A Delsarte–Yudin test of an extended cyclic code of length 31 and dimension 6 over GF(2) as a ground state of 1/(r² + 1)² on S³⁰

N = 64 classical particles lie on the unit sphere in ℝ³¹, and r is the chord between two. The energy E sums 1/(r² + 1)² over all 2016 pairs, and E₀ is its minimum. The candidate is the sequences of length 30 over GF(2) that obey the linear recurrence with characteristic polynomial z⁶ + z⁵ + z⁴ + z³ + z² + 1, each followed by its sum, with each symbol replaced by ±1 and the whole vector normalized.

Bounds are rounded outwards (lower ones down, upper ones up). Unlike other decimals, differences from a bound (also as percentages) use its printed value, and shares of the slack are rounded so that they add up.

Words that differ in w places have the inner product 1 − (2/31)w. The code is linear, and listing it gives each word's partners as 15 at w = 14, 47 at w = 16, 1 at w = 30.

With t = x·y = 1 − r²/2, a pair has f(t) = 1/(3 − 2t)². The zonal polynomials of S³⁰ are P₁ = t, P₂ = (31t² − 1)/30, P₃ = (11t³ − t)/10, P₄ = (385t⁴ − 66t² + 1)/320, P₅ = (259t⁵ − 70t³ + 3t)/192, … Decimals are calculated from unrounded values, and then rounded.
t | partners n | f | P₂ | P₃ | P₄ | P₅
−29/31 | 1 | 961/22801 | 27/31 | −24041/29791 | 687142/923521 | −0.68259
−1/31 | 47 | 961/9025 | −1/31 | 95/29791 | 2689/923521 | −0.00049184
3/31 | 15 | 961/7569 | −11/465 | −1293/148955 | 5998/4617605 | 0.0011931
So E/N = ½ Σ n f = 3.47564. The candidate's structure factors S_k = 1 + Σ n P_k are S₁ = 0, S₂ = 0, S₃ = 6336/29791, S₄ = 1.9004, S₅ = 0.31219, so it's a 2-design. Any configuration's S_k are sums of squares, and for h = Σ c_k P_k,
2E/N = 64c₀ − h(1) + Σ n (f − h) + Σ_(k≥1) c_k S_k.
A bound needs h ≤ f and c₁, c₂, … ≥ 0.

Interpolating f at its own −29/31, −29/31, −1/31, −1/31, 3/31, 3/31 gives Newton coefficients 961/22801, 0.03461101, 0.04053994, 0.03817349, 0.03632107, 0.03238113, and h = 0.1161716 + 0.1608033 P₁ + 0.1592913 P₂ + 0.130399 P₃ + 0.07967632 P₄ + 0.02400455 P₅. It proves E₀/N ≥ 3.38231, and misses the candidate by (c₃S₃ + c₄S₄ + c₅S₅)/2 ≈ 0.0933.

In an ideal 3-design, the 63 partners would have Σt = −1, Σt² = 33/31, Σt³ = −1. Gauss quadrature puts them at the roots of 496t² + 465t − 1, that is at −0.9396, 0.0021, with weights 1.21, 61.79. Let h touch f nearby. The divided differences of f at −9/10, −9/10, 0, 0 are
order 0: 25/576, 25/576, 1/9, 1/9
order 1: 125/3456, 65/864, 4/27
order 2: 25/576, 35/432
order 3: 325/7776
Newton's products expand as
t + 9/10 = 9/10 + P₁
(t + 9/10)² = 2611/3100 + (9/5) P₁ + (30/31) P₂
(t + 9/10)²t = 9/155 + (991/1100) P₁ + (54/31) P₂ + (10/11) P₃
So h = 6157/53568 + (12997/85536) P₁ + (1025/8928) P₂ + (1625/42768) P₃. The slack f − h = (25/15552)(t + 9/10)²t²(51 − 26t)/(3/2 − t)² is nonnegative on [−1, 1). Hence E₀/N ≥ (64c₀ − h(1))/2 = (64 × 6157/53568 − 6527/15552)/2, and
3.46817 ≤ E₀/N ≤ 3.47564.

These bounds differ by 0.00747, which is 4.0% of the 0.186 saved over random positions. Of the slack, 0.1% comes from t = −29/31, 8.8% from t = −1/31, 37.0% from t = 3/31 and 54.1% from S₃. The candidate is not a ground state: numerical descent reaches a verified E/N ≤ 3.46923, which is below the candidate's E/N by 0.00641, or 86% of the gap. So 3.46817 ≤ E₀/N ≤ 3.46923.

Lower degrees give 3.427 (degree 1, contacts at −0.016) and 3.4669 (degree 2, contacts at −1, 0.001).